A random-field ferromagnet on the three-leg ladder, repeating every 18 sites

The infinite three-leg ladder consists of the integer points (x, y) with y = 0, 2 (type A) or 1 (type B), with metric R² = x² + y². Spins σ = ±1 have H = −Σ J σσ′ − Σ η σ, with bonds on the pairs at R² = 1. The couplings have period (6,0). A cell's sites are a (0,0), b (1,0), c (2,0), d (3,0), e (4,0), f (5,0), g (0,1), h (1,1), i (2,1), j (3,1), k (4,1), l (5,1), m (0,2), n (1,2), o (2,2), p (3,2), q (4,2), r (5,2). Two letters name a bond, which may cross into the next cell. Unless listed, J = 1 and η = 0.

Sample 1: η = −1 on j; η = 1 on c, n, r; η = −2 on i; η = 2 on a, h; η = −3 on b, o; η = 3 on k; η = −4 on l.
Sample 2: η = −1 on q; η = −2 on h, o; η = 2 on a, g, k; η = −3 on b, l, n; η = 3 on p.
Sample 3: η = 1 on c; η = −2 on l; η = 2 on h; η = −3 on a; η = 3 on n, p.
Sample 4: η = −1 on r; η = 1 on m; η = −2 on q; η = 2 on b, c, h, i, p; η = −3 on o; η = 3 on d, f, g, n; η = −4 on j, l.

Bound each sample's ground-state energy per cell, E₀, over all configurations of the infinite lattice.

Per cell, E = −S + 2W, where S is the sum of the strengths |J| and |η|, and W is that sum over the broken (positive) terms. A path of bonds between opposite fields, written [a…b], must break a bond or an end's field. If such paths are weighted so that those through each term add to at most its strength, their total weight is at most W. Those tried here repeat no letter and have at most 6 terms.

Sample 1 has S = 53. Its shortest candidates have 3 terms ([ab], [bc], [bh], [ci], [hi], [jk], [kl], [lr], [no]), and the best weights give W ≥ 8. Breaking ab, bh, hi, jk, kl, lr, no, c in every cell (a single letter is a field) would pay for these, but gives [afl] no break. Allowing up to 4, 5 terms (22, 54 candidates) gives 9, 10.
The certificate puts weight 1 on [ab], [bh], [ci], [hi], [jk], [kl], [lr], [no], [afl], [kqpo]. So E₀ ≥ −53 + 2·10 = −33.
Setting σ = −1 on the whole cell breaks a, c, h, k, n, r, so W = 10 and E₀ = −33. The shortest paths proved 80% of W. A ground state can break terms with spare strength only at zero density, and here these are ag, bc, cd, de, dj, ef, ek, gh, gl, gm, hn, ij, io, jp, mn, mr, qr, b, l, o.

Sample 2 has S = 53. Its shortest candidates have 3 terms ([ab], [gh], [gl], [kl], [kq], [op], [pq]), and the best weights give W ≥ 6. Breaking ab, gh, gl, kl, op, q in every cell would pay for these, but gives [afl] no break. Allowing up to 4, 5 terms (16, 47 candidates) gives 7, 9.
The certificate puts weight 1 on [ab], [gh], [gl], [kl], [op], [pq], [agmn], [hijp], [kefl]. So E₀ ≥ −53 + 2·9 = −35.
Setting σ = +1 only on p breaks jp, op, pq, a, g, k, so W = 9 and E₀ = −35. The shortest paths proved 67% of W. Strength is spare on af, bc, bh, cd, ci, de, dj, hn, io, jk, kq, lr, mr, no, qr, b, n, o.

Sample 3 has S = 44. Its shortest candidates have 4 terms ([abc], [abh], [agh], [hgl]), and the best weights give W ≥ 2. Breaking ab, gh in every cell would pay for these, but gives [agmn] no break. Allowing up to 5, 6 terms (13, 35 candidates) gives 4, 5.
The certificate puts weight 1 on [abh], [agh], [lrqp], [lkjp], [afedc]. So E₀ ≥ −44 + 2·5 = −34.
Setting σ = +1 on the whole cell breaks a, l, so W = 5 and E₀ = −34. The shortest paths proved 40% of W. Strength is spare on bc, ci, dj, ek, fl, gl, gm, hi, hn, ij, io, kq, mn, mr, no, op, n, p.

Sample 4 has S = 67. Its shortest candidates have 3 terms ([dj], [fl], [gl], [ij], [io], [jp], [mr], [no], [op], [pq]), and the best weights give W ≥ 9. Breaking dj, fl, gl, ij, io, mr, no, p in every cell would pay for these, but gives [dekq] no break. Allowing up to 4, 5 terms (26, 93 candidates) gives 9, 10.
The certificate puts weight 1 on [dj], [fl], [gl], [io], [ij], [jp], [mr], [no], [op], [fekj]. So E₀ ≥ −67 + 2·10 = −47.
Setting σ = −1 only on j, k, l, o, p, q, r breaks dj, ek, fl, gl, ij, io, mr, no, p, so W = 10 and E₀ = −47. The shortest paths proved 90% of W.

All this took 0.1 s.